Bounds along a uniform stretch of H₇⁵⁺ (regular heptagon)

Two electrons move in the continuum around fixed nuclei: H(1), H(2), H(3), H(4), H(5), H(6) and H(7) go round a regular heptagon of side R. In atomic units Ĥ = h₁ + h₂ + 1/r₁₂ + 14/R, with h = −∇²/2 − 1/r_H(1) − 1/r_H(2) − 1/r_H(3) − 1/r_H(4) − 1/r_H(5) − 1/r_H(6) − 1/r_H(7), and the last term of Ĥ is the Coulomb energy among the centres. The point group is D7h, with H(1) at (1.15, 0, 0)R and the others placed by symmetry. Enclose the lowest singlet and triplet at R = 1.25, 2 and 3, and the two-electron levels between those sizes.

Bounds are rounded outwards (lower ones down, upper ones up), with a²L rounded down and the tangents' coefficients up. Gaps come from the printed numbers.

Certified lower bounds on the lowest few levels of h are:

R | 1a₁′ | 1e₁′ | 1e₂′ | 1e₃′ | 1a₂″
1.25 | −4.139 | −3.539 | −2.701 | −1.813 | −2.632
2 | −2.8162 | −2.5887 | −2.2189 | −1.7826 | −1.9286
3 | −2.0174 | −1.9345 | −1.7785 | −1.6022 | −1.4336

The electrons' repulsion is positive, so filling those levels gives a lower bound, called bare. Bazley's bound restores part of the repulsion, by the Cauchy–Schwarz inequality 1/r₁₂ ≥ (Q r₁₂ Q)⁻¹ on a set Q of orbital pairs. Correlated Gaussians give the upper bound. If that lies below Bazley's bound ρ on the next level of the same symmetry (or a later one, if several are treated together), their residual, weighted by the inverse kinetic energy, gives a third lower bound (Temple and Lehmann). The lowest singlet has no node and so is totally symmetric, while for other spins the lower bounds are taken over every symmetry and Gaussians are tried in the likeliest. The leading configurations' weights are uncertified. These first tables omit the Coulomb energy among the centres, and give in brackets the gap to the upper bound as a share of the trial function's mean electron repulsion W.

R | lowest singlet found | W | bare | Bazley | ρ | best enclosure
1.25 | ¹A₁′ (1a₁′)² 95%, (1e₁′)² 3% | 0.574 | −8.278 | −7.657 (2.7%) | −6.45 | [−7.6417695, −7.6417229] (0.0081%)
2 | ¹A₁′ (1a₁′)² 89%, (1e₁′)² 9% | 0.337 | −5.6324 | −5.2489 (2.0%) | −4.728 | [−5.242298, −5.242132] (0.049%)
3 | ¹A₁′ (1a₁′)² 79%, (1e₁′)² 20% | 0.199 | −4.0348 | −3.8010 (6.6%) | −3.544 | [−3.788367, −3.787874] (0.25%)

R | lowest triplet found | W | bare | Bazley | ρ | best enclosure
1.25 | ³E₁′ 1a₁′ 1e₁′ 99% | 0.445 | −7.678 | −7.225 (1.5%) | −5.859 | [−7.218663, −7.218520] (0.032%)
2 | ³E₁′ 1a₁′ 1e₁′ 98% | 0.285 | −5.4049 | −5.1115 (1.2%) | −4.472 | [−5.108293, −5.108031] (0.092%)
3 | ³E₁′ 1a₁′ 1e₁′ 97% | 0.185 | −3.9519 | −3.7601 (7.1%) | −3.474 | [−3.747855, −3.746944] (0.49%)

R | triplet − singlet with Bazley's bounds | with the best
1.25 | [0.4167229, 0.438480] | [0.4230599, 0.4232495]
2 | [0.130632, 0.140869] | [0.133839, 0.134267]
3 | [0.027774, 0.054056] | [0.040019, 0.041423]

Scaling lengths by R turns R²Ĥ into a kinetic energy plus R times a fixed potential, so for the total energy R²E is concave. At each size a, adding the centres' unrounded energy gives totals L ≤ E ≤ U. Chords of a²L bound R²E from below, and the trial function, of kinetic energy T, gives the tangent a²T + a(U − T)R from above. U is raised by 0.0001, which covers the rounding of T for R ≥ a/2.

a | singlet [L, U] | T | a²L | tangent | halfway to the next size
1.25 | [3.5582, 3.5584] | 1.5976 | 5.5596 | 2.4963 + 2.4510R | E(1.625) ∈ [2.383, 2.451]
2 | [1.7577, 1.7580] | 1.0099 | 7.0308 | 4.0396 + 1.4962R | E(2.5) ∈ [1.194, 1.245]
3 | [0.8782, 0.8789] | 0.7988 | 7.9038 | 7.1892 + 0.2403R | —

a | triplet [L, U] | T | a²L | tangent | halfway to the next size
1.25 | [3.9813, 3.9816] | 2.1099 | 6.2207 | 3.2968 + 2.3397R | E(1.625) ∈ [2.610, 2.681]
2 | [1.8917, 1.8921] | 1.2376 | 7.5668 | 4.9504 + 1.3090R | E(2.5) ∈ [1.266, 1.316]
3 | [0.9188, 0.9199] | 0.8867 | 8.2692 | 7.9803 + 0.0996R | —